A sum of squares for two coupled anharmonic coordinates

(a) A particle in two dimensions has H = −∇² + V with V = 9x⁴ + y⁴ + 2x² − xy/4 − y²/2 (ħ²/2m = 1). E₀ is its lowest energy. Enclose E₀ between a sum of squares and a Gaussian.
(b) As in (a), with V = 9x⁴ + y⁴ + 2x² − xy − y²/2.
(c) As in (a), with V = 9x⁴ + y⁴ + 2x² − 2xy − y²/2.

Bounds are rounded outwards (lower ones down, upper ones up). Gaps and percentages come from the rounded numbers as printed.

(a) For any real vector field W, H = ΣAᵢ†Aᵢ + U with Aᵢ = ∂ᵢ + Wᵢ and U = V + div W − |W|². So E₀ ≥ min U.

W = (x, y) has div W = 2 and |W|² = x² + y², so
  U = 9x⁴ + y⁴ + x² − xy/4 − 3y²/2 + 2
    = 9(x² − y²/18 + 1/18)² + (35/36)(y² − 26/35)² + (xy − 1/8)² + 3181/2240
and E₀ ≥ 3181/2240 > 1.42.

W = (5x/2, y) has div W = 7/2 and |W|² = 25x²/4 + y², so
  U = 9x⁴ + y⁴ − 17x²/4 − xy/4 − 3y²/2 + 7/2
    = 9(x² − y²/72 − 1/4)² + (575/576)(y² − 18/23)² + (1/4)(xy − 1/2)² + x²/4 + 833/368
and E₀ ≥ 833/368 > 2.26.

W = (9x/4 − y/20, 3y/4 − x/20) has div W = 3 and |W|² = 1013x²/200 − 3xy/10 + 113y²/200, so
  U = 9x⁴ + y⁴ − 613x²/200 + xy/20 − 213y²/200 + 3
    = 9(x² − y²/36 − 613/3600)² + (143/144)(y² − 637/1100)² + (1/2)(xy + 1/20)² + 132263/55000
and E₀ ≥ 132263/55000 > 2.40.

Upper bound. Let ψ² be Gaussian with covariance C = [[α, κ], [κ, β]] and mean 0, so that its kinetic energy is tr C⁻¹/4. Here ⟨V⟩ = 27α² + 3β² + 2α − κ/4 − β/2. With α = 1/6, β = 1/3 and κ = 0, E₀ ≤ (3/2 + 3/4) + (3/4 + 1/3 + 1/3 − 1/6) = 7/2 = 3.5.

So 2.40 ≤ E₀ ≤ 3.50, a gap of 32% of the zero-point energy (3.47). Numerically (uncertified) E₀ ≈ 3.409. On the same scale the lower bounds 1.42, 2.26 and 2.40 miss it by 57%, 33% and 29%, and the upper by 2.6%.

(b) W = (x, y) has div W = 2 and |W|² = x² + y², so
  U = 9x⁴ + y⁴ + x² − xy − 3y²/2 + 2
    = 9(x² − y²/18)² + (35/36)(y² − 27/35)² + (xy − 1/2)² + x² + 41/35
and E₀ ≥ 41/35 > 1.17.

W = (5x/2, y/2) has div W = 3 and |W|² = 25x²/4 + y²/4, so
  U = 9x⁴ + y⁴ − 17x²/4 − xy − 3y²/4 + 3
    = 9(x² − y²/18 − 17/72)² + (35/36)(y² − 71/140)² + (xy − 1/2)² + 1119/560
and E₀ ≥ 1119/560 > 1.99.

W = (7x/3 − y/6, 2y/3 − x/6) has div W = 3 and |W|² = 197x²/36 − xy + 17y²/36, so
  U = 9x⁴ + y⁴ − 125x²/36 − 35y²/36 + 3
    = 9(x² − y²/72 − 125/648)² + (575/576)(y² − 23/45)² + x²y²/4 + 779/324
and E₀ ≥ 779/324 > 2.40.

Upper bound. Here ⟨V⟩ = 27α² + 3β² + 2α − κ − β/2. With α = 1/6, β = 1/3 and κ = 0, E₀ ≤ (3/2 + 3/4) + (3/4 + 1/3 + 1/3 − 1/6) = 7/2 = 3.5.

So 2.40 ≤ E₀ ≤ 3.50, a gap of 31% of the zero-point energy (3.50). Numerically (uncertified) E₀ ≈ 3.402. On the same scale the lower bounds 1.17, 1.99 and 2.40 miss it by 64%, 40% and 29%, and the upper by 2.8%.

(c) W = (x, y) has div W = 2 and |W|² = x² + y², so
  U = 9x⁴ + y⁴ + x² − 2xy − 3y²/2 + 2
    = 9(x² − y²/18 − 1/18)² + (35/36)(y² − 37/35)² + x²y² + 2(x − y/2)² + 31/35
and E₀ ≥ 31/35 > 0.88.

W = (2x, y) has div W = 3 and |W|² = 4x² + y², so
  U = 9x⁴ + y⁴ − 2x² − 2xy − 3y²/2 + 3
    = 9(x² − y²/9 − 1/9)² + (8/9)(y² − 31/32)² + 2(xy − 1/2)² + 199/128
and E₀ ≥ 199/128 > 1.55.

W = (7x/3 − y/3, 2y/3 − x/3) has div W = 3 and |W|² = 50x²/9 − 2xy + 5y²/9, so
  U = 9x⁴ + y⁴ − 32x²/9 − 19y²/18 + 3
    = 9(x² − y²/36 − 16/81)² + (143/144)(y² − 68/117)² + x²y²/2 + 812/351
and E₀ ≥ 812/351 > 2.31.

Upper bound. Here ⟨V⟩ = 27α² + 3β² + 2α − 2κ − β/2. With α = 1/6, β = 1/3 and κ = 0, E₀ ≤ (3/2 + 3/4) + (3/4 + 1/3 + 1/3 − 1/6) = 7/2 = 3.5.

So 2.31 ≤ E₀ ≤ 3.50, a gap of 33% of the zero-point energy (3.58). Numerically (uncertified) E₀ ≈ 3.380. On the same scale the lower bounds 0.88, 1.55 and 2.31 miss it by 70%, 51% and 30%, and the upper by 3.4%.